Second-order bounds on the dipole moment μ_z of proflavine

Proflavine, C₁₃H₁₁N₃, has the SMILES Nc1ccc2cc3ccc(N)cc3nc2c1, whose order numbers its heavy atoms. It is held planar, with these (y, z) in Å and their images under y → −y: N1 (4.80, 1.27), C2 (3.60, 0.58), C3 (3.64, −0.85), C4 (2.49, −1.58), C5 (1.21, −0.94), C6 (0, −1.64), C12 (−2.38, 1.23), C13 (−1.16, 0.51), N14 (0, 1.19), H on N1 (4.81, 2.28), H on N1 (5.68, 0.79). The other hydrogens lie on the outer bisectors, with C–H = 1.09 Å. Ĥ is the Coulomb Hamiltonian of 6 of its 18 valence π electrons (104 electrons in all are frozen) in 10 orbitals: π₇² π₈² π₉² of Hartree–Fock (RHF) in 6-31G, and the 7 virtual π combinations closest to the STO-3G space. Its rounded integrals define a finite-basis problem, not the continuum one. Energies are in Eh, with totals counted from E(RHF) = −661.806 Eh. The Fock levels are π₇ −0.337 (17% each on C12 and C16), π₈ −0.268 (17% each on C5 and C7), π₉ −0.254, π₁₀ 0.128 (25% on C6), π₁₁ 0.208 (20% each on C13 and C15), π₁₂ 0.248 (18% each on C4 and C8), π₁₃ 0.309 (17% on N14), π₁₄ 0.334 (18% each on C10 and C2), π₁₅ 0.448 (12% each on C10 and C2) and π₁₆ 0.522. Percentages are uncertified weights of orbitals on atoms and, below, of vectors in excitations i → a of the RHF determinant (only the largest are listed).

ψ is the lowest of 2500 ¹A₁ states (in C₂v), and A is the dipole moment μ_z, Σqz over all charges q, about the centre of nuclear charge (in D). Operators are projected on these states. Enclose ⟨A⟩ in ψ with a width quadratic in the error of the trial states φ: the normalized Møller–Plesset wavefunctions through a given order. A sharp floor under the second level may be used. Bounds are rounded outwards. Widths are taken from the printed bounds; other table entries, intermediate steps and diagnostics use unrounded values.

As exceptions, shares of the width and ratios quoted in the text come from the printed numbers. The bound s on the sine of φ's angle to ψ is rounded up.

The one-electron matrix of A has the rounded eigenvalues −5.05, −5.04, −3.64, …, 6.18, 6.59, 6.68, and the frozen electrons add 2.45. Filling the unrounded ones from either end with 3 pairs gives A₋ = −25.1 ≤ A ≤ A₊ = 41.4. The second ¹A₁ level (83% π₉ → π₁₀), rounded down, is β = 0.187. A verified Cholesky factorization of Ĥ − β plus a rank-one term proves that only ψ lies below it (this step needs the whole matrix, and is not timed below). Let E and a be the means in φ, r = (Ĥ − E)φ, σ = ‖r‖ and f = (A − a)φ. By Temple and Eckart, the sine of φ's angle to ψ is at most s = σ/√(σ² + (β − E)²).

For x ⊥ φ, subtracting [Ĥ, |x⟩⟨φ| − |φ⟩⟨x|] from A leaves ⟨A⟩ unchanged since ψ is an eigenstate (the hypervirial theorem). In φ, the mean becomes a′ = a − 2⟨r, x⟩ and the spread ρ = ‖f − Kx‖, where K is Ĥ − E projected off φ. Splitting ψ along and across φ then puts ⟨A⟩ between a′ ∓ 2sρ + s²(A∓ − a′ ∓ 2σ‖x‖), and solving Kx ≈ f removes the term linear in s.

Order 3 has E = −0.0402 and σ = 0.01105, so s = 0.01105/√(0.01105² + 0.2272²) ≈ 0.0486. It has a = −1.723, ‖f‖ = 6.762 and ⟨r, f⟩ = −0.00282. On f, K has mean 0.37356 and root mean square 0.39159, so the best multiple is x = (0.37356/0.39159²) f = 2.44 f, with ρ = 6.762×√(1 − (0.37356/0.39159)²) ≈ 2.03. With x minimizing ρ among m vectors f, Kf, …:
m | ms | ρ | ‖x‖ | a′ | 2sρ | lower | upper
0 | – | 6.76 | 0 | −1.723 | 0.657 | −2.5 | −0.9
1 | 18 | 2.03 | 16.5 | −1.710 | 0.197 | −1.97 | −1.41
2 | 43 | 1.04 | 18.5 | −1.701 | 0.101 | −1.86 | −1.49
4 | 76 | 0.428 | 19.7 | −1.691 | 0.0415 | −1.79 | −1.54
8 | 110 | 0.0620 | 20.1 | −1.684 | 0.00602 | −1.75 | −1.57
16 | 150 | 0.000761 | 20.1 | −1.684 | 7.39×10⁻⁵ | −1.75 | −1.58

At m = 8 the bounds are −1.684 − 0.00602 − 0.00236×(23.42 + 0.44) and −1.684 + 0.00602 + 0.00236×(43.08 + 0.44). The two terms in ρ are then 6.7% of the width, against 82% at m = 0. The last x is 45% π₉ → π₁₀, 31% π₈ → π₁₁ and 14% π₇ → π₁₂, and its largest contributions to a′ − a are 0.028 (π₉ → π₁₀), −0.014 (π₈ → π₁₁) and 0.0070 (π₉² → π₁₀²).

Diagonalization gives −1.6833, from which these errors are counted. Each row uses the first m within 15% of its best width, and the last column divides its width by 0.227, the distance from RHF's −1.910 to the uncertified true −1.683 (A₋ or A₊ marks a bound no better than that):
φ | dimension | σ | s | error of a | of the last a′ | width at m = 0 | m used | lower | upper | relative width
RHF | 1 | 0.182 | 0.698 | −0.23 | −0.00070 | 54 | 2 | −20 | 26 | 200
order 1 | 132 | 0.0597 | 0.259 | −0.17 | 0.0033 | 13 | 4 | −3.8 | 1.7 | 24
order 2 | 1514 | 0.0238 | 0.105 | −0.077 | −0.00046 | 3.7 | 8 | −1.97 | −1.19 | 3.4
order 3 | 2500 | 0.0110 | 0.0486 | −0.040 | −0.00031 | 1.6 | 8 | −1.75 | −1.57 | 0.79
order 4 | 2500 | 0.00541 | 0.0238 | −0.021 | −0.00011 | 0.69 | 8 | −1.700 | −1.656 | 0.19
order 6 | 2500 | 0.00138 | 0.00609 | −0.0062 | −1.1×10⁻⁵ | 0.18 | 16 | −1.6843 | −1.6817 | 0.011

From order 1 to order 6, s falls 43-fold, the plain width 72-fold and the corrected one 2100-fold. The RHF value, −1.91022, is first excluded by order 3, and order 6 proves that correlation in this space raises ⟨A⟩ by 0.2259 to 0.2286 D. ⟨A⟩ is negative, as order 2 is the first to prove. Of the uncertified shift, 0.227, changes of occupation (chiefly π₇ −0.030, π₈ −0.033, π₉ −0.047, π₁₀ +0.035 and π₁₂ +0.026) supply 0.254. The other −0.027 is off-diagonal, A_pq times the density matrix, with its largest terms from π₉–π₁₀ (2×2.97×0.0311 ≈ 0.18), π₈–π₁₁ (2×3.40×(−0.0139) ≈ −0.095) and π₁₀–π₁₄ (2×4.21×(−0.00994) ≈ −0.084).